Frustrating spins 3/2 on a fan of 4 triangles

All 6 sites have spin s = 3/2. H = Σ J Sᵢ·Sⱼ over 9 bonds:
J = 2 on 1–2, 2–3, 3–4, 4–5
J = 1 on 2–6, 4–6
J = x on 1–6, 3–6, 5–6
As x rises from 0, bound the first point x* at which the ground state's total spin changes.

Bounds are rounded outwards (lower ones down, upper ones up), and the intercepts and slopes of the states' lines are rounded up. Percentages come from the printed bounds.

Write H = A + xB. For x ≤ 0, Lieb–Mattis applies to the sublattices {1,3,5,6} and {2,4}, of spins 4×3/2 = 6 and 2×3/2 = 3, so S = 3. Let E be the lowest energy with S = 3, and F that of the other 9 sectors. Certified diagonalization (<0.1 s) gives, at x = 0:
S | multiplets | energy ≥ | slope ⟨B⟩ ≤
0 | 34 | −20.393 | 0.350
1 | 90 | −23.055 | 3.130
2 | 120 | −25.407 | 4.876
3 | 120 | −27.483 | 6.537
4 | 96 | −22.455 | 6.524
5 | 64 | −16.215 | 6.495
6 | 35 | −8.705 | 6.468
The 3 sectors left out have energy ≥ 0.152.

Split B into solvable pieces, with S(…) summing spins:
  S₆·S(1,3,5) ≥ −(3/2)×(9/2 + 1) = −8.25
So B ≥ −8.25. By Weyl, F ≥ −25.407 − 8.25x while E's state at x = 0 gives E ≤ −27.482 + 6.537x, so x* ≥ 2.075/14.787 ≥ 0.140.

E and F are concave, so they lie above their chords and below their states' lines ⟨A⟩ + x⟨B⟩. The spin holds while one of E's lines is under F's chords, and has changed once one of F's lines is under E's chords. A coarse scan first finds the spin changed at x = 1, so start there.
x = 1: E ≥ −21.187 with line −25.946 + 4.761x, and F ≥ −27.187 (S = 0) with line −19.252 − 7.933x.
  −27.482 + 6.537x minus F's chord is −2.075 at 0 and 6.242 at 1, so x* ≥ 1×2.075/8.317 ≥ 0.24.
  −19.252 − 7.933x minus E's chord is 8.231 at 0 and −5.998 at 1, so x* ≤ 1×8.231/14.229 ≤ 0.58.
x = 0.5: E ≥ −24.236 with line −27.452 + 6.435x, and F ≥ −24.227 (S = 2) with line −24.531 + 0.612x.
  [0, 0.5] is safe: at worst, at 0.5, −24.234 < −24.227.
  −27.452 + 6.435x minus F's chord is −0.0075 at 0.5 and 6.17 at 1, so x* ≥ 0.5 + 0.5×0.0075/6.1775 ≥ 0.5006.
  −24.531 + 0.612x minus E's chord is 0.011 at 0.5 and −2.732 at 1, so x* ≤ 0.5 + 0.5×0.011/2.743 ≤ 0.5021.

So 0.5006 ≤ x* ≤ 0.5021. The width is 0.30% of the lower end, and Weyl's bound reached 28% of that end. To first order in x, S = 0 would cross at (−20.393 + 27.483)/(6.537 − 0.35) ≈ 1.15. Classical spins start to cant near 0.519. Further diagonalization finds a ground state with S = 2 at x = 0.504; S = 0 at x = 1, 1.5, 2, 3, 5 and 10.